Delsarte–Yudin bounds for 106 pure states on ℂP⁷ with the frame potential (1 − r²)⁴

N = 106 pure states of a system with 8 levels act as classical particles. Unit vectors x and y have the distance r = √(1 − |⟨x,y⟩|²). The energy E sums (1 − r²)⁴ over all 5565 pairs, and E₀ is its minimum.

Bounds are rounded outwards (lower ones down, upper ones up). Gaps come from the printed bounds, and shares of the gap are rounded so that they add up.

With t = |⟨x,y⟩|², a pair has f(t) = t⁴. The zonal polynomials of ℂP⁷ are P₁ = (8t − 1)/7, P₂ = (45t² − 18t + 1)/28, P₃ = (220t³ − 165t² + 30t − 1)/84, P₄ = (1001t⁴ − 1144t³ + 396t² − 44t + 1)/210, … By the addition theorem, each structure factor S_k = 1 + (1/53) Σ_pairs P_k(t) is a sum of squares. For h = Σ c_k P_k,
E = 5618 c₀ − 53 h(1) + Σ_pairs (f − h) + 53 Σ_(k≥1) c_k S_k,
so E₀ ≥ 5618 c₀ − 53 h(1) if h ≤ f and c₁, c₂, … ≥ 0.

Where should h touch f? The uniform moments are ⟨t^j⟩ = 1/8, 1/36, 1/120, … If S₁ to S_m vanished, a particle's 105 partners would have Σ t^j = 106⟨t^j⟩ − 1 = 49/4, 35/18, −7/60, … up to j = m. Rule m, the Gauss or Radau quadrature for these sums, puts w partners at each root t of a polynomial. As f's derivatives are nonnegative, its Hermite interpolant there is an h ≤ f. Each has c_k ≥ 0, and proves E₀ ≥ 53 Σ w f. The last column is the rule's own 1 + Σ w P_(m+1)(t), which no real configuration can make negative. All entries are calculated from the unrounded t and w.
m | polynomial | t (w) | f(t) | lower bound | S_(m+1)
1 | 60t − 7 | 0.117 (105) | 0.0001853 | 1.03 | −0.83
2 | t(63t − 10) | 0 (27.83), 0.159 (77.18) | 0, 0.0006348 | 2.596 | 1.1
At m = 3, 135t² + 90t − 13 has a root outside (0, 1). Rule 2 has S₄ = 1.2, S₅ = 0.86, S₆ = 1.1, S₇ = 0.97, S₈ = 1.0, and nothing negative up to k = 14, so by duality those degrees add nothing.

For an explicit h of degree 2, round the nodes to 0, 0.15, 0.15 (doubled where h is tangent). Calculated unrounded and shown to 7 decimals, f's divided differences are
order 0: 0, 0.0005063, 0.0005063
order 1: 0.003375, 0.0135
order 2: 0.0675
h = 0.003375t + 0.0675t(t − 0.15)
= −0.00675t + 0.0675t²
= 0.0010313 + 0.0177188 P₁ + 0.042 P₂.
Here f − h = t(t − 0.15)² f⁽³⁾(ξ)/6 ≥ 0, h(1) = 0.06075 and E₀ ≥ 2.57.

The best of 541 numerical descents has, numerically, 106 inequivalent sites, with t from 8×10⁻⁶ to 0.248. Its verified energy gives 2.596 ≤ E₀ ≤ 3.250. Relative to the upper bound, the gap is 68% at degree 1 and 20% at 2.

Of the remaining gap of 0.654, Σ (f − h) supplies 91.0% (all shares are uncertified, and from unrounded values). Here the trial's pairs are assigned to the relaxed optimum's nearest shell in t:
r | partners, relaxed | partners, trial | share of gap
0.917 | 77.2 | 69.79 | 54.4%
1.000 | 27.8 | 35.21 | 36.6%
The S_k supply 9.0%. Forbidding P_k at degree 2 adds the last column to the relative gap. A 0 means zero within the solvers' tolerance.
k | c_k | relaxed S_k | trial S_k | share of gap | loss
1 | 0.0195 | 0 | 0.0014 | 0.2% | 80%
2 | 0.0470 | 0 | 0.023 | 8.8% | 48%

No slack term can exceed the gap, so a ground state has every r ≥ 0.27 (by interval bounds on the last f − h; the trial's least is 0.867).